Testing a bound from the variance for a quartic single well

(a) A particle on the line has H = −d²/dx² + V with V = 2x⁴ + x³/2 + 2x (ħ²/2m = 1). E₀ is its lowest energy. The state ψ = φ = e^(−5(x + 1/2)²/4) has mean energy η and variance σ². Let C = η − σ. Prove or refute the claim E₀ ≥ C.
(b) A particle on the line has H = −d²/dx² + V with V = 2x⁴ + x³/2 + 9x (ħ²/2m = 1). The state ψ = φ = e^(−2(x + 1)²) has mean energy η and variance σ². The rest is as in (a).

Bounds are rounded outwards (lower ones down, upper ones up), energy variances are rounded up, and in the proof C is rounded towards E₀. Gaps and percentages come from the rounded numbers as printed.

(a) For ψ = φ = e^(−5(x + 1/2)²/4), (H − 1)ψ = (2x⁴ + x³/2 − 25x²/4 − 17x/4 − 1/16)φ. Averaging over the normalized φ², x is Gaussian with mean −1/2 and variance 1/5, so ⟨x⟩ = −1/2, ⟨x²⟩ = 9/20, ⟨x³⟩ = −17/40, ⟨x⁴⟩ = 193/400, ⟨x⁵⟩ = −93/160, ⟨x⁶⟩ = 1237/1600, ⟨x⁷⟩ = −3469/3200 and ⟨x⁸⟩ = 51981/32000. Then
  (ψ, (H − 1)ψ) = ⟨2x⁴ + x³/2 − 25x²/4 − 17x/4 − 1/16⟩ = 193/200 − 17/80 − 45/16 + 17/8 − 1/16 = 1/400
  ‖(H − 1)ψ‖² = ⟨4x⁸ + 2x⁷ − 99x⁶/4 − 93x⁵/4 + 553x⁴/16 + 849x³/16 + 603x²/32 + 17x/32 + 1/256⟩ = 51981/8000 − 3469/1600 − 122463/6400 + 8649/640 + 106729/6400 − 14433/640 + 5427/640 − 17/64 + 1/256 = 33649/32000
so η = 1 + 1/400 = 401/400 and σ² = 33649/32000 − (1/400)² < 1.06. Exactly, σ² = 42061/40000, so C = 401/400 − √(42061/40000) < −0.022. Some point of the spectrum lies within σ of η, but it need not be the lowest.

For real W(x), integrating ‖ψ′ + Wψ‖² by parts gives H = A†A + U, with A = d/dx + W and U = V + W′ − W². As A†A ≥ 0, E₀ ≥ inf U, and a number lies under U if the difference can be written with no negative term. With W = ax², U = (2 − a²)x⁴ + x³/2 + (2a + 2)x, and inf U is largest near a = −1.01. For W = −x²,
  W′ = −2x and W² = x⁴
  U = x⁴ + x³/2
  U + 6/625 = x⁴ + x³/2 + 6/625 = (x + 2/5)²[(x − 3/20)² + 3/80] + x²/50 ≥ 0
so E₀ ≥ −6/625 > −0.010. That exceeds C, so the claim is true here.

Upper bound. The mean energy of any trial state is at least E₀. Take ψ = φ = e^(−(x + 1/3)²), so that ψ′/φ = −2x − 2/3. Averaging over the normalized φ², x is Gaussian with mean −1/3 and variance 1/4, so ⟨x⟩ = −1/3, ⟨x²⟩ = 13/36, ⟨x³⟩ = −31/108 and ⟨x⁴⟩ = 475/1296. Then
  kinetic = ⟨4x² + 8x/3 + 4/9⟩ = 13/9 − 8/9 + 4/9 = 1
  potential = ⟨2x⁴ + x³/2 + 2x⟩ = 475/648 − 31/216 − 2/3 = −25/324
and E₀ ≤ 1 − 25/324 = 299/324 < 0.923.

So −0.010 ≤ E₀ ≤ 0.923, a gap of 48% of the zero-point energy (1.96). Numerically (uncertified) E₀ ≈ 0.8703. On the same scale the lower bound misses it by 45%, and the upper by 2.7%. C ≈ −0.0229 lies below the numerical E₀ by 46% of that scale. The next level is near 4.58, against η ≈ 1.00.

(b) For ψ = φ = e^(−2(x + 1)²), (H + 4)ψ = (2x⁴ + x³/2 − 16x² − 23x − 8)φ. Averaging over the normalized φ², x is Gaussian with mean −1 and variance 1/8, so ⟨x⟩ = −1, ⟨x²⟩ = 9/8, ⟨x³⟩ = −11/8, ⟨x⁴⟩ = 115/64, ⟨x⁵⟩ = −159/64, ⟨x⁶⟩ = 1847/512, ⟨x⁷⟩ = −2801/512 and ⟨x⁸⟩ = 35337/4096. Then
  (ψ, (H + 4)ψ) = ⟨2x⁴ + x³/2 − 16x² − 23x − 8⟩ = 115/32 − 11/16 − 18 + 23 − 8 = −3/32
  ‖(H + 4)ψ‖² = ⟨4x⁸ + 2x⁷ − 255x⁶/4 − 108x⁵ + 201x⁴ + 728x³ + 785x² + 368x + 64⟩ = 35337/1024 − 2801/256 − 470985/2048 + 4293/16 + 23115/64 − 1001 + 7065/8 − 368 + 64 = 2465/2048
so η = −4 − 3/32 = −131/32 and σ² = 2465/2048 − (3/32)² = 2447/2048. So C = −131/32 − √(2447/2048) < −5.18.

With W = bx² + a, U = (2 − b²)x⁴ + x³/2 − 2abx² + (2b + 9)x − a², and inf U is largest near a = 1.37 and b = −1.41. For W = 4/3 − 4x²/3,
  W′ = −8x/3 and W² = 16x⁴/9 − 32x²/9 + 16/9
  U = 2x⁴/9 + x³/2 + 32x²/9 + 19x/3 − 16/9
  U + 39/8 = 2x⁴/9 + x³/2 + 32x²/9 + 19x/3 + 223/72 = (x + 1)²[(2/9)(x + 1/8)² + 293/96] + (1/6)(x + 1/2)² ≥ 0
so E₀ ≥ −39/8 > −4.88. That exceeds C, so the claim is true here. From above, E₀ ≤ η.

So −4.88 ≤ E₀ ≤ −4.09, a gap of 23% of the zero-point energy (3.45). Numerically (uncertified) E₀ ≈ −4.190. On the same scale the lower bound misses it by 20%, and the upper by 2.9%. C ≈ −5.187 lies below the numerical E₀ by 29% of that scale. The next level is near 1.99, against η ≈ −4.09.